An image state above a polarizable sheet in a pressing field

A sheet with screening length r₀ = 50 gives v = 0.25/z − 0.25∫₀^∞ e^(−t) dt/(z + 25t). In atomic units H = −½ d²/dz² + V on the continuum z > 0, with a hard wall at 0 and V = −v + 0.001z. Enclose E, the lowest level.

Bounds are rounded outwards (lower ones down, upper ones up), and coefficients so as to raise the parabola. Gaps and percentages come from the printed numbers.

Near 0, v ≈ 0.25/z − 0.01 ln(14.04/z), and far out v ≈ 6.25/z² − 312.5/z³. Since V ≥ −0.25/z, the Coulomb level with no nodes, n = 1, gives E ≥ −0.25²/(2·1²) = −1/32. V is concave in z², so it lies below the parabola −0.02488 + 0.0002136z² that touches at z = 8.6. Its frequency is ω = √0.0004272, so E ≤ −0.02488 + 1.5ω ≤ 0.00613.

The positive function ψ = z (z + 0.21)^(−0.0042) exp(−0.24z) has
  Hψ/ψ = V − 0.0288 + 0.26/z − 0.021008/(z + 0.21) − 0.00210882/(z + 0.21)².
Interval arithmetic shows that this exceeds −0.0111 everywhere, so by Barta's theorem E does too.
Some values, each from the unrounded v:
z | z·v | V | parabola | Hψ/ψ
0.2 | 0.241 | −1.21 | −0.0249 | 5.49e-4
0.6 | 0.230 | −0.384 | −0.0248 | −0.00815
1 | 0.222 | −0.221 | −0.0247 | −0.00870
3 | 0.194 | −0.0616 | −0.0230 | −0.0105
4 | 0.184 | −0.0420 | −0.0215 | −0.0109
6 | 0.168 | −0.0220 | −0.0172 | −0.0109
9 | 0.150 | −0.00768 | −0.00758 | −0.00989
10 | 0.145 | −0.00452 | −0.00352 | −0.00940
30 | 0.0922 | 0.0269 | 0.167 | 0.00609

Temple's E ≥ ⟨H⟩ − variance/(ρ − ⟨H⟩) needs a floor ρ under all but one level. Counting nodes in a staircase below V gives ρ = 0.0189. The trial φ = z exp(−0.25z) has Hφ = z (−0.03125)exp(−0.25z) + (V + 0.25/z)φ, so ⟨H⟩ ≈ 0.03125 − 0.04731 + 0.00600 = −0.01006, the first term being kinetic, with variance 4.95e-6. Subtracting 4.95e-6/0.0290 gives E ≥ −0.01024.

Lehmann's and Ritz's bounds from z (1 + (α − 0.25)z)exp(−αz), with a geometric sequence of α chosen afresh in each row. The moments (uncertified) are Ritz's, and the variance is that of the mixture with the highest Temple bound. Gaps are relative to the last ⟨v⟩.
functions | first α | ratio | ⟨z⟩ | ⟨v⟩ | variance | lower | upper | gap/⟨v⟩ | seconds, given the α
1 | 0.25 | – | 6.00 | 0.0473 | 5.0e-6 | −0.01024 | −0.01006 | 0.0039 | 0.007
2 | 0.28 | 2 | 6.04 | 0.0463 | 2.5e-7 | −0.0101036 | −0.0100950 | 1.9e-4 | 0.009
3 | 0.2 | 1.5 | 6.00 | 0.0464 | 2.2e-7 | −0.0101061 | −0.0100992 | 1.5e-4 | 0.01
5 | 0.2 | 1.5 | 6.00 | 0.0464 | 2.2e-8 | −0.01009997 | −0.01009946 | 1.1e-5 | 0.01
8 | 0.2 | 1.5 | 6.00 | 0.0464 | 6.2e-9 | −0.010099547 | −0.010099467 | 1.7e-6 | 0.02
12 | 0.2 | 1.3 | 6.00 | 0.0464 | 3.1e-10 | −0.0100995025 | −0.0100994951 | 1.6e-7 | 0.03

So −0.0100995025 ≤ E ≤ −0.0100994951. Half of the variance comes from z < 1.3 with one function, and from z < 12 with 12. Relative to ⟨v⟩, the earlier lower bounds fall short of the best upper one by 46% (Coulomb) and 2.2% (Barta).

Some low levels:
level | parabola | lower | upper
1 | 0.00613 | −0.010100 | −0.010099
2 | 0.02969 | 0.019401 | 0.019402
3 | 0.04374 | 0.034383 | 0.034384
4 | 0.05533 | 0.046183 | 0.046189